Stretching zero-point energy of ClO₂

Consider the 2 bonds of ClO₂, leaving out all other motion: 1 and 2 are O–Cl (1.480 Å, a = 2.34 Å⁻¹). With Δrᵢ a bond's extension and aᵢ its Morse parameter, let xᵢ = aᵢΔrᵢ ∈ ℝ, pᵢ = −i∂/∂xᵢ and yᵢ = 1 − exp(−xᵢ). Wilson's kinetic matrix and B3LYP/def2-TZVPP force constants, rounded and without couplings under 0.4%, give symmetric matrices g and f. In cm⁻¹, H = p·gp + y·fy, with

p·gp = 8.41(p₁² + p₂²) − 2.4p₁p₂,
y·fy = 32200(y₁² + y₂²) − 720y₁y₂.

Bound its lowest eigenvalue E. All claims are about this model, not about experiment.

Bounds, including any figure marked "at least" or "at most", are rounded outwards (lower ones down, upper ones up); within lower bounds, ε and d·η/2 are rounded up, and the bonds' energies down. The percentages below come from the printed numbers.

Uncoupled, each bond would be a Morse oscillator with energy √(gᵢᵢfᵢᵢ) − gᵢᵢ/4, in all 2·518.284 = 1036.568. Since |2gᵢⱼpᵢpⱼ| ≤ ε(gᵢᵢpᵢ² + gⱼⱼpⱼ²) for ε = |gᵢⱼ|/√(gᵢᵢgⱼⱼ), and likewise for f, paying for the cross terms leaves the shares (0.857, 0.857) of the gᵢᵢ and (0.988, 0.988) of the fᵢᵢ. So E ≥ 2·477.04 = 954.08, and with one quantum in bond 1 the next level is at least 1897.35.

Completing a square with any vector field F(x) gives p·gp ≥ div F − F·g⁻¹F. Take F = N(y − η) for a matrix N with diagonal d, so that div F = Σdᵢ(1 − yᵢ), and put η = f⁻¹d/2. What remains is a quadratic form, and

E ≥ tr N − d·η/2 whenever f − Nᵀg⁻¹N ⪰ 0.

For N = diag(479.1, 479.1) that matrix has the pivots 4340, 8.20, and E ≥ 958.2 − 3.61. The choice N = √(gf) makes the matrix vanish. Its trace is half the sum of the harmonic frequencies 958.3, 1118.8, which before their rounding is at least 1038.5069. It has d = (519.25, 519.25) and η = (0.00815, 0.00815), whose unrounded values give d·η/2 ≤ 4.2341. A rounded version that passes the test exactly is N = [519.25, −40.12; −40.12, 519.25], which gives 1034.266.

From above, take the product of exp(−bᵢ(1 − mᵢ)xᵢ + bᵢyᵢ), with b = (61.88, 61.88) and means ⟨y⟩ = m = (0.00817, 0.00817). Its energy is 516.16 (kinetic) + 516.11 (variances) + 4.25 (m·fm). Ritz's method multiplies it by polynomials in y. Each distance below is to the best opposite bound, 1034.279224 or 1034.279228, relative to the anharmonic correction 4.2341.

method | bound | distance | time
N diagonal | ≥ 954.59 | 1880% | 20 ms
N full (4 entries) | ≥ 1034.2728 | 0.15% | 1 ms
degree 0 (1 function) | ≤ 1036.6 | 55% | 10 ms
degree 2 (6 functions) | ≤ 1034.297 | 0.42% | 20 ms
degree 4 (15 functions) | ≤ 1034.27936 | 0.0032% | 10 ms
degree 6 (28 functions) | ≤ 1034.279228 | 9.4×10⁻⁵% | 10 ms

Temple's inequality, with the variance 0.002557 at degree 6 and the next level's bound 1897.35, gives E ≥ 1034.279224. That beats the full N. So 1034.279224 ≤ E ≤ 1034.279228 for ClO₂, and the uncoupled value is too high by at least 2.2.

Relative to the diagonal, bonds 1 and 2 are coupled by −0.143 in g and −0.011 in f, and their y's have correlation −0.066 in the Ritz state. Ignoring it costs at most 80 from below (N diagonal) and at most 2.4 from above (a product).

Gaps and ratios use the printed bounds unless stated. Intermediate decimals and uncertified values are each rounded from full precision. The final lower bound is from Temple's inequality. The rounded N that is printed proves less.